Bounds on the spin states of two spin-3/2 ions joined by a ligand at 120°

The cluster has eight orbitals and 10 electrons, with model parameters in eV:
- ions A and B: orbitals d₁, d₂ and d₃ at ε = −7.6; U = 4, J = 0.6
- ligand L: orbitals x and y at ε = −6; U = 4, J = 1.2
Each atom has Σ εᵢnᵢ + U Σ nᵢ↑nᵢ↓, plus Kanamori's (U − 5J/2)nᵢnⱼ − 2J Sᵢ·Sⱼ + J(c†ᵢ↑c†ᵢ↓cⱼ↓cⱼ↑ + h.c.) for each pair of its orbitals. The hopping −t Σσ (c†ᵢσ cⱼσ + h.c.) has t = 0.87 for A(d₁)–L(x); t = −0.87 for B(d₁)–L(x); t = 0.5 for A(d₁)–L(y) and B(d₁)–L(y).

E(S) is this finite model's lowest energy with total spin S, measured from −44.4 eV, the rounded minimum without hopping. Which spin is lowest, and how much of the Hilbert space does a proof need?

Bounds are rounded outwards (lower ones down, upper ones up, after a tiny safety margin that can shift even round values). Differences and percentages come from the printed numbers.

Write n(s) for an atom with n electrons and spin s. The atomic multiplets used below are
- A and B: 2(1) at −13; 2(0) at −11.8; 3(3/2) at −16.2; 3(1/2) at −14.4; 4(1) at −14.2; 4(0) at −13
- L: 2(1) at −11.6; 2(0) at −9.2 and −6.8; 3(1/2) at −12; 4(0) at −12

Sort the states of spin S into classes by the multiplet on each atom, merging classes that differ by a symmetry of the bond pattern. If a state's parts have lengths xₖ, then ⟨H⟩ ≥ Σ fₖxₖ² − 2Σ τₖₗxₖxₗ, where fₖ is class k's atomic energy and τₖₗ, for l < k, is the norm of the hopping between two classes. So this comparison matrix's lowest eigenvalue bounds E(S) from below. H also conserves the parity of the electron count in each of {A(d₁), L(x), L(y), B(d₁)}, A(d₂), A(d₃), B(d₂) and B(d₃), so each parity sector can have its own matrix, and E(S) is at least the least of their bounds. Numerically a lowest state lies in (even, odd, odd, odd, odd) for S = 0 and 3. There the matrix has 13 classes for S = 0 and three classes for S = 3.

class | A L B | f | τ to earlier rows, S = 0 | τ to earlier rows, S = 3 | x² at the bound, S = 0 | true weight
1 | 3(3/2) 4(0) 3(3/2) | 0 | – | – | 0.673 | 0.737
2 | 4(1) 3(1/2) 3(3/2) | 2 | 1.42 to 1 | 1.42 to 1 | 0.284 | 0.248
3 | 3(1/2) 4(0) 3(1/2) | 3.6 | – | no such state | 0.0009 | <10⁻⁵
4 | 4(1) 3(1/2) 3(1/2) | 3.8 | 1.42 to 3 | no such state | 0.007 | 0.0005
5 | 4(1) 2(1) 4(1) | 4.4 | 0.819 to 2, 1.16 to 4 | 1.42 to 2 | 0.010 | 0.004
6 | 4(0) 3(1/2) 3(1/2) | 5 | 1.42 to 3 | no such state | 0.0001 | <10⁻⁵
7 | 4(1) 4(0) 2(1) | 5.2 | 1.16 to 2, 0.819 to 4 | no such state | 0.012 | 0.003
8 | 4(1) 2(1) 4(0) | 5.6 | 1.00 to 4, 1.00 to 6 | no such state | 0.0002 | <10⁻⁵
9 | 4(1) 2(0) 4(1) | 6.8 | 1.16 to 2, 0.819 to 4 | no such state | 0.008 | 0.006
10 | 4(0) 4(0) 2(0) | 7.6 | 1.42 to 6 | no such state | <10⁻⁵ | <10⁻⁵
11 | 4(0) 2(0) 4(0) | 9.2 | 1.42 to 6 | no such state | <10⁻⁵ | <10⁻⁵
12 | 4(1) 2(0) 4(1) | 9.2 | 1.16 to 2, 0.819 to 4 | no such state | 0.005 | 0.001
13 | 4(0) 2(0) 4(0) | 11.6 | 1.42 to 6 | no such state | <10⁻⁵ | <10⁻⁵

With their entries unrounded, the matrices' lowest eigenvalues are at least −0.9220 and −0.8254. Next, keep all states below a cut in f. Alone they give an upper bound. Keeping their coupling to the rest, whose own block is replaced by floors from its comparison matrix, gives a lower bound. For S = 0 the cuts keep 1, 13, 321 and 665 of 1176 states. The last row is a verified diagonalization, and the others took 21 s in all.

method | E(0) | E(1) | E(2) | E(3)
classes by charge alone | ≥ −1.6691 | ≥ −1.6692 | ≥ −1.3714 | ≥ −0.8599
classes by multiplet | ≥ −1.0121 | ≥ −1.6323 | ≥ −1.4600 | ≥ −0.8599
classes by multiplet and parity | ≥ −0.9220 | ≥ −1.1830 | ≥ −1.1592 | ≥ −0.8254
cut at 1 eV | [−0.922, 0.001] | [−1.183, 0.001] | [−1.160, 0.001] | [−0.826, 0.001]
cut at 3 eV | [−0.922, −0.736] | [−1.183, −0.736] | [−0.945, −0.736] | [−0.8041, −0.7360]
cut at 6 eV | [−0.8230, −0.7716] | [−0.8199, −0.7773] | [−0.8137, −0.7882] | [−0.8041, −0.8040]
cut at 10 eV | [−0.8230, −0.8229] | [−0.8199, −0.8198] | [−0.8137, −0.8136] | [−0.8041, −0.8040]
all states | [−0.82295, −0.82294] | [−0.81987, −0.81986] | [−0.81362, −0.81361] | [−0.80403, −0.80402]

For S = 0 the multiplet bound in the sector shown misses the last row's upper end by 0.09906 eV, or 12% of |E(0)|, which measures the gain from hopping. Making the true state's couplings between classes all negative changes nothing, so the slack comes from its parts not attaining the norms and floors. Finer classes needn't help: for S = 2, splitting the charge classes by multiplet lowers the bound. The ground state is a singlet, and the triplet is 3.07 to 3.09 meV higher. Given its upper bound, the rows down to the cut at 6 eV already exclude the other spins shown. Comparing the bounds by multiplet and parity with each other would wrongly favour S = 1. Successive intervals from S = 0 are in the ratio 1 : 2.03 : 3.11, where a Heisenberg coupling gives 1 : 2 : 3 and pure double exchange gives equal ones.

With every hopping scaled, the bound by multiplet and parity and a numerical eigenvector give these brackets.

factor | E(0) | E(1) | E(2) | E(3) | width/|E(0)|
0.25 | [−0.06246, −0.06181] | [−0.0639, −0.0617] | [−0.0640, −0.0617] | [−0.06189, −0.06168] | 1.1%
0.5 | [−0.2448, −0.2357] | [−0.266, −0.235] | [−0.268, −0.234] | [−0.2366, −0.2339] | 3.9%
1.5 | [−1.947, −1.604] | [−3.013, −1.595] | [−2.531, −1.574] | [−1.596, −1.541] | 21%
2 | [−3.295, −2.502] | [−5.558, −2.482] | [−4.103, −2.440] | [−2.456, −2.363] | 32%